Rotating before bounding: eight Pauli strings on three qubits

Each site has a spin ½ with Pauli matrices X, Y, Z, and a string is a product of these. Enclose the lowest eigenvalue E₀ of
  (a) H = −2Z₃ − 3Y₁X₂ + 3X₁Z₃ + Z₁Z₃ − 3Y₂Z₃ − 3X₂Y₃ − X₁Y₂X₃ − X₁X₂Y₃
  (b) H = −3Z₃ − 3Y₁X₂ + 4X₁Z₃ + 4Z₁Z₃ + 2Y₂Z₃ − 4X₂Y₃ + 3X₁Y₂X₃ − 2X₁X₂Y₃
  (c) H = −Z₃ − Y₁X₂ − X₁Z₃ + Z₁Z₃ − Y₂Z₃ − X₂Y₃ − X₁Y₂X₃ − X₁X₂Y₃

Bounds, including intermediate ones, are rounded outwards (lower ones down, upper ones up). Percentages come from the rounded numbers as printed.

(a) A sum Σ aP of mutually anticommuting strings squares to Σ a², so it is at least −√(Σ a²). Splitting the terms into such groups,
  −3Y₁X₂ − 3Y₂Z₃ ≥ −√(9 + 9) = −3√2
  −2Z₃ − X₁X₂Y₃ ≥ −√(4 + 1) = −√5
  3X₁Z₃ + Z₁Z₃ − 3X₂Y₃ ≥ −√(9 + 1 + 9) = −√19
  −X₁Y₂X₃ ≥ −1
and E₀ ≥ −1 − 3√2 − √5 − √19 ≥ −11.8377.

A unitary U = exp(iθG/2) keeps the spectrum but changes this bound, so G and θ can be chosen to improve it. A string P that anticommutes with G becomes U†PU = cP + i·sPG, where c = cos θ and s = sin θ. G = X₂X₃ with c = 0.96, s = −0.28 sends
  −2Z₃ → −1.92Z₃ − 0.56X₂Y₃, 3X₁Z₃ → 2.88X₁Z₃ + 0.84X₁X₂Y₃, Z₁Z₃ → 0.96Z₁Z₃ + 0.28Z₁X₂Y₃, −3X₂Y₃ → −2.88X₂Y₃ + 0.84Z₃, −X₁Y₂X₃ → −0.96X₁Y₂X₃ + 0.28X₁Z₂, −X₁X₂Y₃ → −0.96X₁X₂Y₃ + 0.28X₁Z₃
and gives H′ = −1.08Z₃ − 3.44X₂Y₃ − 3Y₁X₂ + 3.16X₁Z₃ − 0.12X₁X₂Y₃ + 0.96Z₁Z₃ + 0.28Z₁X₂Y₃ − 3Y₂Z₃ − 0.96X₁Y₂X₃ + 0.28X₁Z₂.

Grouping again,
  −3Y₁X₂ − 3Y₂Z₃ ≥ −4.243
  0.28X₁Z₂ − 0.12X₁X₂Y₃ ≥ −0.305
  −0.96X₁Y₂X₃ − 1.08Z₃ + 0.28Z₁X₂Y₃ ≥ −1.472
  3.16X₁Z₃ + 0.96Z₁Z₃ − 3.44X₂Y₃ ≥ −4.769
so E₀ ≥ −10.789.

For an upper bound, use the original H and take the state (unnormalized, with Z = 1 on ↑):
  |↑↑↓⟩ − 5i|↑↓↑⟩ + 2i|↑↓↓⟩ + 7|↓↑↑⟩ − 2|↓↑↓⟩ + 6i|↓↓↑⟩ + 3i|↓↓↓⟩ on sites 1, 2 and 3, with ⟨Z₃⟩ = ⟨Y₂Z₃⟩ = 23/32, ⟨X₁Z₃⟩ = −17/32, ⟨Y₁X₂⟩ = 21/32, ⟨Z₁Z₃⟩ = −13/32, ⟨X₂Y₃⟩ = 19/32, ⟨X₁X₂Y₃⟩ = −1/32, ⟨X₁Y₂X₃⟩ = 15/32
This gives ⟨H⟩ = −2·(23/32) − 3·(21/32) + 3·(−17/32) − 13/32 − 3·(23/32) − 3·(19/32) − 15/32 + 1/32 = −313/32 ≤ −9.7812.

Hence −10.789 ≤ E₀ ≤ −9.7812, a gap of 10% of the trial energy's depth below the spectrum's mean (at 0). Numerically (uncertified) E₀ ≈ −9.8377, so the lower bound has 94% of the slack.

(b) Grouping the terms,
  −3Y₁X₂ + 2Y₂Z₃ ≥ −√(9 + 4) = −√13
  3X₁Y₂X₃ − 3Z₃ ≥ −√(9 + 9) = −3√2
  4X₁Z₃ + 4Z₁Z₃ − 4X₂Y₃ ≥ −√(16 + 16 + 16) = −4√3
  −2X₁X₂Y₃ ≥ −2
and E₀ ≥ −2 − 3√2 − 4√3 − √13 ≥ −16.7764.

G = X₂X₃ with c = 0.6, s = 0.8 sends
  −3Z₃ → −1.8Z₃ + 2.4X₂Y₃, 4X₁Z₃ → 2.4X₁Z₃ − 3.2X₁X₂Y₃, 4Z₁Z₃ → 2.4Z₁Z₃ − 3.2Z₁X₂Y₃, −4X₂Y₃ → −2.4X₂Y₃ − 3.2Z₃, 3X₁Y₂X₃ → 1.8X₁Y₂X₃ + 2.4X₁Z₂, −2X₁X₂Y₃ → −1.2X₁X₂Y₃ − 1.6X₁Z₃
and gives H′ = −5Z₃ − 3Y₁X₂ + 0.8X₁Z₃ − 4.4X₁X₂Y₃ + 2.4Z₁Z₃ − 3.2Z₁X₂Y₃ + 2Y₂Z₃ + 1.8X₁Y₂X₃ + 2.4X₁Z₂.

Grouping again,
  −3Y₁X₂ + 0.8X₁Z₃ + 2.4Z₁Z₃ ≥ −3.925
  2.4X₁Z₂ + 1.8X₁Y₂X₃ + 2Y₂Z₃ ≥ −3.606
  −5Z₃ − 4.4X₁X₂Y₃ − 3.2Z₁X₂Y₃ ≥ −7.39
so E₀ ≥ −14.921.

For an upper bound, use the original H and take the state:
  −3i|↑↑↑⟩ + 4i|↑↑↓⟩ + |↑↓↑⟩ + |↑↓↓⟩ + 5i|↓↑↑⟩ + 3i|↓↑↓⟩ + 7|↓↓↑⟩ − 2|↓↓↓⟩ on sites 1, 2 and 3, with ⟨Z₃⟩ = 9/19, ⟨X₁Z₃⟩ = −6/19, ⟨Y₁X₂⟩ = 37/57, ⟨Z₁Z₃⟩ = ⟨Y₂Z₃⟩ = −34/57, ⟨X₂Y₃⟩ = 2/3, ⟨X₁X₂Y₃⟩ = 20/57, ⟨X₁Y₂X₃⟩ = −14/19
This gives ⟨H⟩ = −3·(9/19) − 3·(37/57) + 4·(−6/19) + 4·(−34/57) + 2·(−34/57) − 4·(2/3) + 3·(−14/19) − 2·(20/57) = −262/19 ≤ −13.7894.

Hence −14.921 ≤ E₀ ≤ −13.7894, a gap of 8.2% of the trial energy's depth below the spectrum's mean (at 0). Numerically E₀ ≈ −13.8454, so the lower bound has 95% of the slack.

(c) Grouping the terms,
  −X₁Y₂X₃ − Y₂Z₃ ≥ −√(1 + 1) = −√2
  −Z₃ − X₁X₂Y₃ ≥ −√(1 + 1) = −√2
  −X₁Z₃ + Z₁Z₃ − X₂Y₃ ≥ −√(1 + 1 + 1) = −√3
  −Y₁X₂ ≥ −1
and E₀ ≥ −1 − 2√2 − √3 ≥ −5.5605.

G = X₁Y₃ with c = 0.6, s = −0.8 sends
  −Z₃ → −0.6Z₃ + 0.8X₁X₃, −Y₁X₂ → −0.6Y₁X₂ + 0.8Z₁X₂Y₃, −X₁Z₃ → −0.6X₁Z₃ + 0.8X₃, −Y₂Z₃ → −0.6Y₂Z₃ + 0.8X₁Y₂X₃, −X₁Y₂X₃ → −0.6X₁Y₂X₃ − 0.8Y₂Z₃
and gives H′ = −0.6Z₃ + 0.8X₁X₃ − 0.6Y₁X₂ + 0.8Z₁X₂Y₃ − 0.6X₁Z₃ + 0.8X₃ + Z₁Z₃ − 1.4Y₂Z₃ + 0.2X₁Y₂X₃ − X₂Y₃ − X₁X₂Y₃.
G = X₂X₃ with c = 0.6, s = −0.8 sends
  −0.6Z₃ → −0.36Z₃ − 0.48X₂Y₃, 0.8Z₁X₂Y₃ → 0.48Z₁X₂Y₃ − 0.64Z₁Z₃, −0.6X₁Z₃ → −0.36X₁Z₃ − 0.48X₁X₂Y₃, Z₁Z₃ → 0.6Z₁Z₃ + 0.8Z₁X₂Y₃, 0.2X₁Y₂X₃ → 0.12X₁Y₂X₃ − 0.16X₁Z₂, −X₂Y₃ → −0.6X₂Y₃ + 0.8Z₃, −X₁X₂Y₃ → −0.6X₁X₂Y₃ + 0.8X₁Z₃
and gives H″ = 0.44Z₃ − 1.08X₂Y₃ + 0.8X₁X₃ − 0.6Y₁X₂ + 1.28Z₁X₂Y₃ − 0.04Z₁Z₃ + 0.44X₁Z₃ − 1.08X₁X₂Y₃ + 0.8X₃ − 1.4Y₂Z₃ + 0.12X₁Y₂X₃ − 0.16X₁Z₂.

Grouping again,
  −0.6Y₁X₂ + 0.8X₁X₃ − 1.4Y₂Z₃ ≥ −1.721
  −0.16X₁Z₂ + 0.12X₁Y₂X₃ ≥ −0.2
  0.8X₃ + 0.44Z₃ − 1.08X₁X₂Y₃ + 1.28Z₁X₂Y₃ ≥ −1.908
  0.44X₁Z₃ − 0.04Z₁Z₃ − 1.08X₂Y₃ ≥ −1.167
so E₀ ≥ −4.996.

For an upper bound, use the original H and take the state:
  4|↑↑↑⟩ + i|↑↓↑⟩ + 4i|↑↓↓⟩ + 7|↓↑↑⟩ − 2|↓↑↓⟩ + 5i|↓↓↑⟩ + 2i|↓↓↓⟩ on sites 1, 2 and 3, with ⟨Z₃⟩ = 67/115, ⟨X₁Z₃⟩ = 10/23, ⟨Y₁X₂⟩ = 42/115, ⟨Z₁Z₃⟩ = −13/23, ⟨X₂Y₃⟩ = 16/23, ⟨Y₂Z₃⟩ = 86/115, ⟨X₁X₂Y₃⟩ = 76/115, ⟨X₁Y₂X₃⟩ = 68/115
This gives ⟨H⟩ = −67/115 − 42/115 − 10/23 − 13/23 − 86/115 − 16/23 − 68/115 − 76/115 = −534/115 ≤ −4.6434.

Hence −4.996 ≤ E₀ ≤ −4.6434, a gap of 7.6% of the trial energy's depth below the spectrum's mean (at 0). Numerically E₀ ≈ −4.6719, so the lower bound has 92% of the slack.